Eight impenetrable particles of unequal masses

Point particles of masses 3, 6, 3, 3, 2, 2, 2 and 6 keep that order in a hard box of length 1. H = −Σ(1/mᵢ)∂ᵢ², and ψ vanishes at every contact, so this is a billiard in an 8-simplex. Bound its ground energy E, in units of π².

Bounds are rounded outwards (lower ones down, upper ones up). Percentages come from the printed bounds.

Equal masses m are free fermions with E = 204/m, and adding mass lowers E, so 34 ≤ E ≤ 102.

Let s₀, …, s₈ be the gaps. Their product φ is positive, and its local energy Hφ/φ, whose minimum is a lower bound (Barta), is 2/(3s₀s₁) + 1/(3s₁s₂) + 2/(3s₂s₃) + 2/(3s₃s₄) + 1/(s₄s₅) + 1/(s₅s₆) + 1/(s₆s₇) + 1/(3s₇s₈). Apply AM–GM with the weights (8, 3, 6, 5, 7, 6, 7, 5)/47. The resulting monomial is least at s = (8, 11, 9, 11, 12, 13, 13, 12, 5)/94, so π²E ≥ 8×47³/(5⁵·8⁸·9⁹·11²²·12³⁰·13²⁶·14¹⁴·15⁵·18⁹·24⁸·30⁵)^(1/47), or E ≥ 41.95.

Dropping the kinetic energy of every (k + 1)-th particle turns it into a wall that may stand anywhere. A block between walls costs e/length², and by Hölder the blocks together cost at least (Σ∛e)³. Unequal blocks are triangles and tetrahedra, certified by finite elements. Their e and all cube roots are rounded down.

k | frozen particles | blocks' masses and e | cost
1 | 1, 3, 5, 7 | (6) 1/6; (3) 1/3; (2) 1/2; (6) 1/6 | (0.550 + 0.693 + 0.793 + 0.550)³ ≥ 17.29
1 | 2, 4, 6, 8 | (3) 1/3; (3) 1/3; (2) 1/2; (2) 1/2 | (0.693 + 0.693 + 0.793 + 0.793)³ ≥ 26.25
2 | 1, 4, 7 | (6, 3) 1.214; (2, 2) 5/2; (6) 1/6 | (1.066 + 1.357 + 0.550)³ ≥ 26.27
2 | 2, 5, 8 | (3) 1/3; (3, 3) 5/3; (2, 2) 5/2 | (0.693 + 1.185 + 1.357)³ ≥ 33.85
2 | 3, 6 | (3, 6) 1.214; (3, 2) 2.062; (2, 6) 1.555 | (1.066 + 1.272 + 1.158)³ ≥ 42.72
3 | 1, 5 | (6, 3, 3) 3.752; (2, 2, 6) 5.063 | (1.553 + 1.717)³ ≥ 34.96
3 | 2, 6 | (3) 1/3; (3, 3, 2) 5.427; (2, 6) 1.555 | (0.693 + 1.757 + 1.158)³ ≥ 46.96
3 | 3, 7 | (3, 6) 1.214; (3, 2, 2) 6.125; (6) 1/6 | (1.066 + 1.829 + 0.550)³ ≥ 40.88
3 | 4, 8 | (3, 6, 3) 3.907; (2, 2, 2) 7 | (1.575 + 1.912)³ ≥ 42.39

Each particle moves in k of its k + 1 rows, so E ≥ 17.29 + 26.25 ≥ 43.54, E ≥ (26.27 + 33.85 + 42.72)/2 ≥ 51.42 and E ≥ (34.96 + 46.96 + 40.88 + 42.39)/3 ≥ 55.06. From above, try Πsᵃ, with a power a for each gap.

gap | adjacent Σ1/m | a | Σ(1/m)/(2a − 1) | mean s
s₀ | 1/3 | 5/4 | 2/9 | 3.5/34.5 = 0.101
s₁ | 1/3 + 1/6 = 1/2 | 5/4 | 1/3 | 3.5/34.5 = 0.101
s₂ | 1/6 + 1/3 = 1/2 | 5/4 | 1/3 | 3.5/34.5 = 0.101
s₃ | 1/3 + 1/3 = 2/3 | 3/2 | 1/3 | 4/34.5 = 0.116
s₄ | 1/3 + 1/2 = 5/6 | 3/2 | 5/12 | 4/34.5 = 0.116
s₅ | 1/2 + 1/2 = 1 | 7/4 | 2/5 | 4.5/34.5 = 0.130
s₆ | 1/2 + 1/2 = 1 | 7/4 | 2/5 | 4.5/34.5 = 0.130
s₇ | 1/2 + 1/6 = 2/3 | 3/2 | 1/3 | 4/34.5 = 0.116
s₈ | 1/6 | 1 | 1/6 | 3/34.5 = 0.087

With Σ(2a + 1) = 34.5 and the fourth column's sum, Dirichlet's integral gives π²E ≤ 33.5×32.5×(529/180)/4. A polynomial factor improves on it:

degree | terms | E ≤ | excess over 55.06 | time
0 | 1 | 81.05 | 47% | 6 ms
1 | 9 | 79.97 | 45% | 7 ms
2 | 45 | 74.33 | 35% | 10 ms
3 | 165 | 72.56 | 32% | 50 ms

So 55.06 ≤ E ≤ 72.56, where the lower bound is that of k = 3. The last trial state has the mean gaps (0.091, 0.103, 0.105, 0.117, 0.125, 0.134, 0.134, 0.116, 0.075).